Bounds on ground-state correlations in the Hubbard model on the honeycomb bilayer at n = 1

Spin-½ electrons move on an infinite two-dimensional lattice with sites A, B, C and D in each cell. Each cell's bonds, with the far end's cell offset in brackets, are of two types:
  α: A–B, C–D, B–A(1,0), D–C(1,0), B–A(0,1), D–C(0,1), with t = 1
  β (between the layers): A–C, B–D, with t = 2
Each site has four bonds.

  H = −Σ_bonds t T_ij + Σ_sites (U/2) q_i²,

with T_ij = Σ_σ (c†_iσ c_jσ + h.c.) and q_i = n_i − 1. Here U = 4. There is n = 1 electron per site, and e is the ground-state energy per site. What can be proved about ⟨q(A00)²⟩ and ⟨T(A00,B00)⟩ and about other local means, in any ground state averaged over the translations and point symmetries of H? Sites are named by position, so B10 is site B of cell (1,0).

Bounds and proved ranges are rounded outwards (lower ends down, upper ends up). Percentages and ratios come from the printed numbers.

Averaging also over spin rotations and the particle–hole symmetry changes none of the means bounded here. The state's expectation values (moments) have the given density, and obey four more kinds of constraint. Minimizing and maximizing a mean over all symmetric moments that do so is a semidefinite program, whose dual certifies the range.

Positivity: ⟨O†O⟩ ≥ 0 for every O on one bond, and for all linear combinations of the following. Operators are taken from windows: those of radius 0 to 2, counted in bonds, around the sites A00 B00 C00 hold 3, 10 and 24 sites. The largest supplies c_i; b_i. That of radius 1 supplies S_i; {n_i, n_i²}; c_i c_i; c†_i c_j; c_i c_j; q_i c_j; S_i c_j; c†_i c_j c_j; S_i S_j; S_i c_l. Here a pair i, j is a bond; l is two bonds from i; b_iσ = (2n_i,−σ − 1)c_iσ; S is the spin. Adjoints and all spin components are included. Positivity is also imposed for all O on the sites A00 B00 C00 D00. These involve 846 moments and give e ≥ −1.412.

Energy: a ground state lies below every trial state. Uncorrelated sites, filled at random so as to minimize just the on-site terms, have energy 0. A Hartree–Fock state (local spins up to 0.29, hardly any net spin) gives e ≤ −1.252. Separate strips holding 7/8 of the bonds, in matrix-product states of bond dimension 120, give e ≤ −1.300. So the moments' energy is held below −1.300.

Stationarity: ⟨[H, O]⟩ = 0 for every number-conserving O. A search among O of low degree gave nine independent equations with no new moments, raising the bound to −1.409. Examples follow. We write P_ij = c†_i↑ c†_i↓ c_j↓ c_j↑ + h.c., X_ij = Σ_σ (c†_iσ c_jσ + h.c.)(n_i,−σ − ½), Y_ij = Σ_σ (c†_iσ c_jσ + h.c.)(n_i,−σ − n_j,−σ)², S_ij = ½ c†_i σ c_j + h.c. (σ being the Pauli matrices) and R_kij = c†_k↑ c†_k↓ (c_i↓ c_j↑ + c_j↓ c_i↑) + h.c.
O = Σ_σ (n_i,−σ − ½) c†_iσ c_jσ − h.c., with i = C00, j = A00, gives after merging equivalent terms
  −2 + 4⟨q(A00)²⟩ − 2⟨q(A00) q(C00)⟩ + 8⟨S(A00)·S(C00)⟩ + 4⟨P(A00,C00)⟩ + 2⟨Y(A00,C00)⟩ + 3⟨X(A00,D00)⟩ − 1.5⟨q(C00) T(A00,D00)⟩ + 6⟨S(C00)·S(A00,D00)⟩ + 3⟨R(C00,A00,D00)⟩ = 0.
Without stationarity, the moments found at the lowest and highest ⟨q(A00)²⟩ make it −2.16 and 1.38.
O = Σ_σ (n_i,−σ − ½) c†_iσ c_jσ − h.c., with i = B00, j = A00, gives after merging equivalent terms
  −1 + 2⟨q(A00)²⟩ − ⟨q(A00) q(B00)⟩ + 4⟨S(A00)·S(B00)⟩ + 2⟨P(A00,B00)⟩ + 2⟨Y(A00,B00)⟩ + 2⟨X(A00,D00)⟩ + 2⟨X(A00,A01)⟩ − ⟨q(B00) T(A00,D00)⟩ + 4⟨S(B00)·S(A00,D00)⟩ + 2⟨R(B00,A00,D00)⟩ − ⟨q(B00) T(A00,A01)⟩ + 4⟨S(B00)·S(A00,A01)⟩ + 2⟨R(B00,A00,A01)⟩ = 0.
Without stationarity, the moments found at the lowest and highest ⟨q(A00)²⟩ make it −0.59 and 0.50.

Stability: the state is a ground state of H − μN for some chemical potential μ, so ⟨O†[H − μN, O]⟩ ≥ 0. This is imposed for linear combinations of one-site operators from the window of radius 1. Particle–hole symmetry allows μ = 0, so they may add or remove particles. For Hermitian O it is the sum rule ⟨[O, [H, O]]⟩ ≥ 0:
  O = q(A00) gives 3⟨T(A00,B00)⟩ + 2⟨T(A00,C00)⟩ ≥ 0.

The table has the proved ranges as constraints are added, and then as some are weakened again.
constraints | ⟨q(A00)²⟩ | ⟨T(A00,B00)⟩ | seconds
single bonds and energy | 0.018 to 0.894 | 0.042 to 2.000 | <0.1
positivity and energy | 0.157 to 0.435 | 0.073 to 0.863 | 7
+ stationarity | 0.219 to 0.413 | 0.094 to 0.841 | 7
+ stability | 0.219 to 0.413 | 0.094 to 0.841 | 7
all four, with the mean-field ceiling −1.252 | 0.207 to 0.438 | 0.027 to 0.878 | 7
no energy ceiling | 0.132 to 0.443 | 0.003 to 0.969 | 7
no energy ceiling and no stability | 0.000 to 1.000 | −1.035 to 1.035 | 6
For ⟨q(A00)²⟩, stationarity narrows the range by 30%. With no ceiling it is 1.6 times as wide, and there stability cuts 69% of the range. For ⟨T(A00,B00)⟩, stationarity narrows the range by 5.4%. With no ceiling it is 1.3 times as wide, and there stability cuts 53% of the range.

With all constraints, the proved ranges are these, beside uncertified values.
mean | bonds apart | proved range | best trial state | mean field
⟨q(A00)²⟩ | 0 | 0.219 to 0.413 | 0.270 | 0.332
⟨T(A00,B00)⟩ | 1 | 0.094 to 0.841 | 0.231 | 0.475
⟨T(A00,C00)⟩ | 1 | 0.649 to 1.676 | 1.492 | 1.203
⟨S(A00)·S(B00)⟩ | 1 | −0.241 to 0.061 | −0.064 | −0.105
⟨S(A00)·S(C00)⟩ | 1 | −0.548 to −0.022 | −0.452 | −0.220
⟨S(A00)·S(D00)⟩ | 2 | −0.110 to 0.144 | 0.046 | 0.087
⟨S(A00)·S(A01)⟩ | 2 | −0.176 to 0.150 | 0.022 | 0.084
⟨q(A00) q(B00)⟩ | 1 | −0.134 to 0.064 | −0.010 | −0.028
⟨q(A00) q(C00)⟩ | 1 | −0.255 to 0.000 | −0.201 | −0.181
⟨q(A00) q(D00)⟩ | 2 | −0.134 to 0.115 | −0.006 | −0.012
⟨q(A00) q(A01)⟩ | 2 | −0.112 to 0.154 | −0.001 | 0.000
⟨P(A00,B00)⟩ | 1 | −0.045 to 0.109 | 0.010 | 0.028
⟨P(A00,C00)⟩ | 1 | 0.016 to 0.249 | 0.201 | 0.181

The sign of the spin correlation is antiferromagnetic for ⟨S(A00)·S(C00)⟩, and left open for ⟨S(A00)·S(B00)⟩, ⟨S(A00)·S(D00)⟩ and ⟨S(A00)·S(A01)⟩. The ranges exclude none of the mean-field values. The energy itself is known to 8.4% of the 1.300 gained over the uncorrelated sites: −1.409 ≤ e ≤ −1.300.